Onsager's bound for 20 line charges in an anisotropic harmonic trap

20 classical line charges (or point vortices) move in a plane, each of charge q = 1. A pair at distance r has the energy −qq′ ln r, and the trap gives each particle (x² + 3y²)/2. Enclose the lowest energy E₀.

Bounds are rounded outwards (lower ones down, upper ones up). Gaps come from the printed bounds.

Onsager's idea is to smear each charge over a disc of radius a. By Newton's theorem that can only lower the repulsions, and it adds the self-energy q²(1/8 − ½ ln a). The result is a charged fluid, whose energy is convex in its density, so it can't lie below the fluid's equilibrium.

The fluid. A uniform ellipse with charge Q = 20 and semi-axes X, Y has the inner field 2Q(x/X, y/Y)/(X + Y). To cancel the trap it needs X(X + Y) = 40 and Y(X + Y) = 40/3. So (X + Y)² = 160/3, X = 5.4772 and Y = 1.8257. Its energy is Q²[3/8 − ½ ln((X + Y)/2)] = 400[3/8 − ¼ ln(40/3)] = −109.027.

Smearing also raises a particle's trap energy by (1/2)qa². The two costs are least at a² = (1/2)q, when the disc has the fluid's density, and then total q²(3/8 − ½ ln a). So a = 0.7071, and with the unrounded a each particle costs 0.54829. Subtracting 10.966 gives E₀ ≥ −119.993.

The best of 300 numerical descents gives −119.993 ≤ E₀ ≤ −119.852. Smearing adds 2.500 to each of its second moments Σqx², which the table compares with the fluid's.
axis | fluid's edge | farthest particle | fluid's moment | crystal's | smeared crystal's
x | 5.48 | 4.82 | 150.0 | 147.1 | 149.6
y | 1.83 | 1.23 | 16.67 | 14.31 | 16.81

Overlapping discs account for 10.8% of the gap (uncertified, from unrounded values): 31 pairs within 1.41, the closest at 1.20. The rest is the smeared crystal's energy above the fluid's. Relative to Σq² = 20, the gap is 0.71%. Other shapes, each at its best size, do no better:
smearing | lower bound | gap
hollow rings | −120.96 | 5.5%
Gaussian clouds | −120.379 | 2.6%